Young-diagram inequalities for an SU(3) strip with four sites, one triangle and one pentagon per cell

For each n ∈ ℤ, the sites aₙ, bₙ, cₙ and dₙ have three states (colours), P swaps two sites, and

H = Σₙ [P(aₙ, bₙ) + P(aₙ, cₙ) + P(bₙ, cₙ) + P(aₙ, dₙ) + P(dₙ, bₙ₊₁) + P(bₙ, aₙ₊₁)].

Bound the ground-state energy per cell, e, in exact rationals.

Bounds and percentage ranges are rounded outwards (lower ends down, upper ends up), but values after ≈ are rounded to the nearest. The gap and percentages come from the printed bounds.

Averaged over n, let x = ⟨P(aₙ, bₙ)⟩, y = ⟨P(aₙ, cₙ) + P(bₙ, cₙ)⟩/2, z = ⟨P(aₙ, dₙ) + P(dₙ, bₙ₊₁)⟩/2 and u = ⟨P(bₙ, aₙ₊₁)⟩, so that e = x + 2y + 2z + u. A block here is two groups of sites, with one coupling inside each and one between them. The sum P(A) of all swaps in a group equals Σ(column − row) over the boxes of its Young diagram, which has at most three rows and is written by row lengths. The swaps across are P(A; B) = P(A ∪ B) − P(A) − P(B), and α⊗β → γ gives the diagrams of A, B and A ∪ B. A block's lowest level, averaged over its images under the lattice's symmetries, is a linear inequality on the means, and a linear program combines these.

Single bonds give x ≥ −1, y ≥ −1, z ≥ −1 and u ≥ −1, so e ≥ −1 − 2 − 2 − 1 = −6. Such blocks of three gain nothing in x, y, z and u alone.

Blocks of four sites:
- P(b₁, c₁, d₁; a₁) is least for [21]⊗[1] → [211], at −2 − 0 = −2, so x + y + z ≥ −2 (the last optimum had −3).
- P(d₁, c₂, a₃; b₂) is least for [21]⊗[1] → [211], at −2 − 0 = −2, so y + z + u ≥ −2 (was −3).
Then e = (x + y + z) + (y + z + u) ≥ −2 − 2 = −4. An optimal point is x = −2/3, y = −2/3, z = −2/3, u = −2/3.

Blocks of up to five sites:
- 2P(a₁, b₁; c₁) − P(a₁, b₁) is least for [11]⊗[1] → [111], at 2(−3 + 1) − (−1) = −3, tied with [2]⊗[1] → [21], so −x + 4y ≥ −3.
- P(d₁, a₂, c₂, a₃; b₂) is least for [22]⊗[1] → [221], at −2 − 0 = −2, tied with [31]⊗[1] → [311], so x + y + z + u ≥ −2 (was −8/3).
Then e = (1/5)(−x + 4y) + (1/5)(x + y + z) + (x + y + z + u) + (4/5)z ≥ −3/5 − 2/5 − 2 − 4/5 = −19/5 = −3.8. An optimal point is x = −1/5, y = −4/5, z = −1, u = 0. Such blocks of six gain nothing in x, y, z and u alone.

Bring in the uncoupled p = ⟨P(aₙ, bₙ₊₁)⟩, which must cancel in the end:
- P(b₁, c₁, d₁, b₂; a₁) is least for [22]⊗[1] → [221], at −2 − 0 = −2, tied with [31]⊗[1] → [311], so x + y + z + p ≥ −2.
- 2P(a₁, b₂; d₁) − P(a₁, b₂) is least for [11]⊗[1] → [111], at 2(−3 + 1) − (−1) = −3, tied with [2]⊗[1] → [21], so 4z − p ≥ −3.
Then e = (1/5)(−x + 4y) + (x + y + z + u) + (1/5)(x + y + z + p) + (1/5)(4z − p) ≥ −3/5 − 2 − 2/5 − 3/5 = −18/5 = −3.6. An optimal point is x = 0, y = −3/4, z = −17/20, u = −2/5, p = −2/5.

Bring in the uncoupled q = ⟨P(cₙ, dₙ) + P(dₙ, cₙ₊₁)⟩/2 and r = ⟨P(bₙ, dₙ) + P(dₙ, aₙ₊₁)⟩/2, which must cancel in the end:
- 3P(a₂, b₂, c₂; d₁, d₂) + 5P(a₂, b₂, c₂) is least for [111]⊗[11] → [221], at 3(−2 + 3 + 1) + 5×(−3) = −9, tied with [111]⊗[2] → [311] and [21]⊗[2] → [221], so 5x + 10y + 6z + 6q + 6r ≥ −9.
- P(a₁, d₁; c₁, b₂) is least for [11]⊗[2] → [211], at −2 + 1 − 1 = −2, tied with [2]⊗[11] → [211] and [2]⊗[2] → [22], so y + z + p + q ≥ −2.
- 2P(c₁, d₁; a₁) − P(c₁, d₁) is least for [11]⊗[1] → [111], at 2(−3 + 1) − (−1) = −3, tied with [2]⊗[1] → [21], so 2y + 2z − q ≥ −3.
- −2P(b₁, a₂; d₁) + P(b₁, a₂) is least for [11]⊗[1] → [21], at −2(0 + 1) + (−1) = −3, tied with [2]⊗[1] → [3], so u − 4r ≥ −3.
Then e = (37/47)(x + y + z + u) + (2/47)(5x + 10y + 6z + 6q + 6r) + (7/47)(y + z + u) + (2/47)(y + z + p + q) + (14/47)(2y + 2z − q) + (2/47)(4z − p) + (3/47)(u − 4r) ≥ −74/47 − 18/47 − 14/47 − 4/47 − 42/47 − 6/47 − 9/47 = −167/47 ≈ −3.5532. An optimal point is x = 0, y = −135/188, z = −157/188, u = −21/47, p = −16/47, q = −5/47, r = 30/47.

All two-group blocks of up to six among seven consecutive sites (ordered a₁, b₁, c₁, d₁, a₂, …), with 16 unknowns, give e ≥ −3.5282 from 13 inequalities, a separate certificate that is not printed. The uncoupled p, q and r were picked with hindsight, by trying subsets of the means in this program's certificate.

From above, take products of antisymmetrized blocks. A swap is −1 inside one, and between blocks its mean is the chance of equal colours. Periods of 1, 2 and 3 cells were searched.
- Single sites, repeated every cell: give colour 1 to a₁, colour 2 to b₁ and colour 3 to c₁, d₁. Then x = 0, y = 0, z = 0 and u = 0, so e ≤ 0.
- Pairs, repeated every cell: antisymmetrize a₁c₁ in colours {1, 2} and d₁b₂ in colours {1, 3}. Then x = 1/4, y = (1/4 − 1)/2 = −3/8, z = (−1 + 1/4)/2 = −3/8 and u = 1/4, so e ≤ −1.
- Up to three sites, repeated every cell: antisymmetrize a₁b₁c₁ in a singlet; give colour 1 to d₁. Then x = −1, y = −1, z = 1/3 and u = 1/3, so e ≤ −2.

Numerically, weighted clusters of 9 sites certify e ≥ −3.126 (0.3 s for the best cluster tried), and a matrix-product state of bond dimension 32 certifies e ≤ −2.855 (3 s). The gap between the rational bounds −3.5282 (from all two-group blocks) and −2 is 1.528, about 31% of the best upper bound's depth below the infinite-temperature energy of 2. By the numerical bounds, the rational lower bound's own error is 26 to 45% of that gap.

The matrix-product state has x = −0.591, y = −0.824, z = −0.342, u = 0.068, p = 0.313, q = 0.325 and r = 0.565 (uncertified). Its excess over −167/47, which includes its own error, is the sum of each inequality's slack times its multiplier:

inequality | slack | multiplier | product
x + y + z + u ≥ −2 | 0.311 | 37/47 | 0.245
5x + 10y + 6z + 6q + 6r ≥ −9 | 1.093 | 2/47 | 0.047
y + z + u ≥ −2 | 0.902 | 7/47 | 0.134
y + z + p + q ≥ −2 | 1.472 | 2/47 | 0.063
2y + 2z − q ≥ −3 | 0.343 | 14/47 | 0.102
4z − p ≥ −3 | 1.319 | 2/47 | 0.056
u − 4r ≥ −3 | 0.808 | 3/47 | 0.052

These products, from the rounded means, add up to 0.699.

With coupling J on the u bonds, e = x + 2y + 2z + Ju. Leaving out the uncoupled pairs, the inequalities above give:

J | optimal x, y, z, u | e ≥
0 to 6/5 | −1/5, −4/5, −1, 0 | −19/5
6/5 to 2 | 0, −3/4, −1, −1/4 | −7/2 − (1/4)J
2 to 4 | 0, 0, −1, −1 | −2 − J